Relaxation rate of a facilitated spin chain with additive rates

In equilibrium the sites of an infinite chain independently hold 0 or 1, with probabilities 1/2 and 1/2. Site i is redrawn at a rate equal to the number of the sets {i − 1, i + 1}, {i − 1, i + 3} and {i + 2, i + 3} that hold only 1's. Bound the generator's gap Δ.

All bounds are rounded outwards (lower ones down, upper ones up). The percentage after “at least” comes from the printed bounds, and is rounded down.

Minus the generator is H = Σhᵢ, where hᵢ = g(1 − average over site i), and the rate g depends on the context, which is written with a dot for that site. A site with 111 on its right is always mobile, so that string can spread to free any site, and only constants are invariant.

On 2 free sites (in parentheses) between fixed ones, the slowest blocks of H are
0(00,01)011 (and 4 more with this spectrum): [[1,−1], [−1,1]]/2, eigenvalues 0, 1
0(00,01,10,11)110: [[1,0,−1,0], [0,1,0,−1], [−1,0,2,−1], [0,−1,−1,2]]/2, characteristic polynomial x(x − 1)(2x² − 4x + 1), eigenvalues 0, (2 − √2)/2, 1, (2 + √2)/2
0(00,01,10,11)111: [[2,−1,−1,0], [−1,2,0,−1], [−1,0,4,−3], [0,−1,−3,4]]/2, characteristic polynomial x(x − 1)(x² − 5x + 5), eigenvalues 0, 1, (5 − √5)/2, (5 + √5)/2
1(00,01,10,11)110: [[2,0,−2,0], [0,3,0,−3], [−2,0,3,−1], [0,−3,−1,4]]/2, characteristic polynomial x(4x³ − 24x² + 39x − 12), eigenvalues 0, 0.399, 2.23, 3.37
1(01,10,11)001 (and 1 more with this spectrum): [[1,0,−1], [0,1,−1], [−1,−1,2]]/2, eigenvalues 0, 1/2, 3/2
1(01,10,11)101: [[1,0,−1], [0,2,−2], [−1,−2,3]]/2, characteristic polynomial x(2x² − 6x + 3), eigenvalues 0, (3 − √3)/2, (3 + √3)/2

On 3 free sites, the slowest blocks of H are
0(000,001,010,011,100,101,110,111)110: [[1,0,−1,0,0,0,0,0], [0,2,0,−1,0,−1,0,0], [−1,0,2,−1,0,0,0,0], [0,−1,−1,3,0,0,0,−1], [0,0,0,0,2,0,−2,0], [0,−1,0,0,0,4,0,−3], [0,0,0,0,−2,0,3,−1], [0,0,0,−1,0,−3,−1,5]]/2, characteristic polynomial x(32x⁷ − 352x⁶ + 1496x⁵ − 3160x⁴ + 3514x³ − 1984x² + 493x − 40), eigenvalues 0, 0.153, 0.350, 1.06, 1.24, …
0(001,010,011,101,110,111)100: [[1,0,0,−1,0,0], [0,1,−1,0,0,0], [0,−1,2,0,0,−1], [−1,0,0,2,0,−1], [0,0,0,0,1,−1], [0,0,−1,−1,−1,3]]/2, characteristic polynomial x(x − 1)(4x² − 6x + 1)(4x² − 10x + 3), eigenvalues 0, (3 − √5)/4, (5 − √13)/4, 1, (3 + √5)/4, …
0(001,010,011,101,110,111)101: [[1,0,0,−1,0,0], [0,2,−2,0,0,0], [0,−2,3,0,0,−1], [−1,0,0,2,0,−1], [0,0,0,0,2,−2], [0,0,−1,−1,−2,4]]/2, characteristic polynomial x(4x⁵ − 28x⁴ + 68x³ − 68x² + 26x − 3), eigenvalues 0, 0.203, 0.465, 1.27, 2.13, …

Upper bounds. A test function Σₓe^(ikx)uₓ gives Δ ≤ f/S, its Dirichlet form over its variance, per site. Below, [w] is 1 where the string w occurs and 0 elsewhere. For u = [000000] at k = 0, f sums probability × rate × |change|² over one direction of each move that contributes: 00000(1→0)011 1/512 × 1/2 × 4; 00000(1→0)111 1/512 × 1/2 × 1; 10000(1→0)011 1/512 × 1/2 × 1. S is the Fourier sum of the covariances at all distances. The best few distinct bounds from each length of string, with k the best multiple of π/2 or π/3 for each u:
u | mean | covariance at distance 0, 1, … | k | S | f | Δ ≤
[0] | 1/2 | 1/4 | 0 | 1/4 | 3/16 | 3/4
[00] | 1/4 | 3/16, 1/16 | 0 | 5/16 | 1/8 | 2/5
[01] | 1/4 | 3/16, −1/16 | π | 5/16 | 3/16 | 3/5
[000] | 1/8 | 7/64, 3/64, 1/64 | 0 | 15/64 | 1/16 | 4/15
[100] | 1/8 | 7/64, −1/64, −1/64 | π/2 | 9/64 | 5/64 | 5/9
[0000] | 1/16 | 15/256, 7/256, 3/256, 1/256 | 0 | 37/256 | 3/128 | 6/37
[00000] | 1/32 | 31/1024, 15/1024, 7/1024, 3/1024, … | 0 | 83/1024 | 3/256 | 12/83
[000000] | 1/64 | 63/4096, 31/4096, 15/4096, 7/4096, … | 0 | 177/4096 | 3/512 | 8/59
Optimizing u on 2, 3, 7, 9 sites (2, 4, 64, 256 parameters, 0.2 s) gives Δ ≤ 0.399, 0.261, 0.0803, 0.0666 at k = 0.

Lower bounds. Let εₘ be the least nonzero level of m consecutive terms with the worst fixed boundary. Terms more than 3 apart commute, so their products are ≥ 0, and ‖h‖ ≤ 3. Squaring the block and adding its translates, as Knabe did, then gives Δ ≥ (mεₘ − 3² × 3)/(m − 3), which no length below makes positive. More flexibly, a semidefinite program makes Σᵢⱼhᵢhⱼ/(m − |i − j|) − γΣhᵢ/m + Y⊗1 − 1⊗Y ≥ 0 on the block, where Y acts on the excited states of m − 1 terms, within each class of strings that they connect. Over all translates Y cancels and only distant products are missing, so H² ≥ γH and Δ ≥ γ.
m | largest matrix | εₘ ≥ | that boundary | unknowns in Y | γ | seconds
4 | 16 | 0.1131 | 0…011 | 225 | fails (≈ −0.72) | 0.07
5 | 32 | 0.1050 | 0…001 | 1065 | fails (≈ −0.34) | 0.5
6 | 64 | 0.0959 | 0…110 | – | not run | 0.03
7 | 128 | 0.0855 | 0…110 | – | not run | 0.09
8 | 256 | 0.0773 | 0…110 | – | not run | 0.3

So Δ ≤ 0.0666, and none of these lower bounds is positive. The level ε₈ exceeds Δ by at least 16%.